An electron in a layer with a Coulomb-like wall potential, an electric field and a Neumann wall: local-energy bounds

In effective atomic units, H = −½ d²/dz² − 1/z − ½z acts in the 1D continuum region 0 < z < 3, with ψ = 0 at z = 0 and ∂ψ/∂z = 0 at z = 3. The electric force is 0.5, towards the right wall. Bound E, the lowest level, from both sides.

Bounds are rounded outwards (lower ones down, upper ones up). Gaps come from the printed numbers.

Put z = 3x and write ψ = f(x). On 0 < x < 1,
  Hf = [−x f″ − (6 + 27x²)f]/(18x).
The boundary conditions are f(0) = 0 and f′(1) = 0. If f > 0 inside, E lies between the extremes of the local energy e = Hf/f (Barta). For e to stay finite, f needs f″(0) = −6f′(0).

For f = a₀ + a₁x + a₂x² + a₃x³ that means a₀ = 0, 3a₁ + a₂ = 0 and a₁ + 2a₂ + 3a₃ = 0, so f = 3x − 9x² + 5x³ = x(3 − 9x + 5x²). It has a zero between 0 and 1/2, since f(1/2) = −1/8, and gives no bound.

Degree 7 allows:
  f = x(3 − 9x + 21x² − 31x³ + 30x⁴ − 17x⁵ + 4x⁶) = 3x − 9x² + 21x³ − 31x⁴ + 30x⁵ − 17x⁶ + 4x⁷,
  f′ = 3 − 18x + 63x² − 124x³ + 150x⁴ − 102x⁵ + 28x⁶,
  f″ = −18 + 126x − 372x² + 600x³ − 510x⁴ + 168x⁵,
  18x·Hf = −72x² + 165x³ − 171x⁴ − 237x⁵ + 771x⁶ − 834x⁷ + 459x⁸ − 108x⁹,
  e = (−24 + 55x − 57x² − 79x³ + 257x⁴ − 278x⁵ + 153x⁶ − 36x⁷)/(18 − 54x + 126x² − 186x³ + 180x⁴ − 102x⁵ + 24x⁶).
Expand both polynomials in x^j(1 − x)^(7 − j):
j | numerator | denominator | ratio
0 | −24 | 18 | −1.333
1 | −113 | 72 | −1.569
2 | −231 | 180 | −1.283
3 | −379 | 264 | −1.436
4 | −369 | 246 | −1.500
5 | −230 | 150 | −1.533
6 | −71 | 48 | −1.479
7 | −9 | 6 | −1.500
The denominators are positive, so f has no other zero and e is a weighted mean of the ratios. Rows 1 and 2, rounded outwards, prove −1.570 ≤ E ≤ −1.283. Subdivision sharpens that to −1.500 ≤ E ≤ −1.333, with e least at x = 1.

Degree 9 does better:
  f = x(8 − 24x + 59x² − 97x³ + 124x⁴ − 120x⁵ + 79x⁶ − 32x⁷ + 6x⁸) = 8x − 24x² + 59x³ − 97x⁴ + 124x⁵ − 120x⁶ + 79x⁷ − 32x⁸ + 6x⁹,
  f′ = 8 − 48x + 177x² − 388x³ + 620x⁴ − 720x⁵ + 553x⁶ − 256x⁷ + 54x⁸,
  f″ = −48 + 354x − 1164x² + 2480x³ − 3600x⁴ + 3318x⁵ − 1792x⁶ + 432x⁷,
  18x·Hf = −210x² + 594x³ − 1250x⁴ + 1263x⁵ + 21x⁶ − 2030x⁷ + 3000x⁸ − 2169x⁹ + 864x¹⁰ − 162x¹¹,
  e = (−210 + 594x − 1250x² + 1263x³ + 21x⁴ − 2030x⁵ + 3000x⁶ − 2169x⁷ + 864x⁸ − 162x⁹)/(144 − 432x + 1062x² − 1746x³ + 2232x⁴ − 2160x⁵ + 1422x⁶ − 576x⁷ + 108x⁸).
Expand both polynomials in x^j(1 − x)^(9 − j):
j | numerator | denominator | ratio
0 | −210 | 144 | −1.4583
1 | −1296 | 864 | −1.5000
2 | −4058 | 2790 | −1.4545
3 | −8495 | 5688 | −1.4935
4 | −11847 | 8010 | −1.4790
5 | −11610 | 7884 | −1.4726
6 | −7776 | 5256 | −1.4795
7 | −3372 | 2250 | −1.4987
8 | −799 | 540 | −1.4796
9 | −79 | 54 | −1.4630
Rows 1 and 2, rounded outwards, prove −1.5000 ≤ E ≤ −1.4544. Subdivision sharpens that to −1.4836 ≤ E ≤ −1.4583, with e least near x = 0.76.

The next level is Δ ≈ 0.934 higher. Polynomials fitted to flatten e about a numerical solution's energy, checked exactly, give:
degree | lower | upper | gap/Δ | seconds
5 | −1.74 | −1.22 | 0.56 | 0.007
7 | −1.495 | −1.460 | 0.037 | 0.01
9 | −1.4795 | −1.4776 | 0.0020 | 0.01
11 | −1.478618 | −1.478555 | 6.7e-5 | 0.02
14 | −1.47858656 | −1.47858630 | 2.8e-7 | 0.03

At E ≈ −1.479 the eigenfunction's series begins x − 3x² + 7.44x³ − 12.6x⁴ + 17.7x⁵, and f/8 begins x − 3x² + 7.38x³ − 12.1x⁴ + 15.5x⁵. The printed f of degree 9 has ⟨z⟩ ≈ 2.139, against 2.138 for the eigenfunction (both uncertified). Its bounds are 0.027 Δ apart, while its mean energy is only 5.7e-6 Δ above E (from unrounded values).

Local-energy bounds on the same level with ∂ψ/∂z = −σψ at z = 3:
σ | lower | upper
0 | −1.47859 | −1.47858
0.3 | −1.38312 | −1.38311
3 | −1.14375 | −1.14374
∞ (ψ = 0) | −1.05257 | −1.05256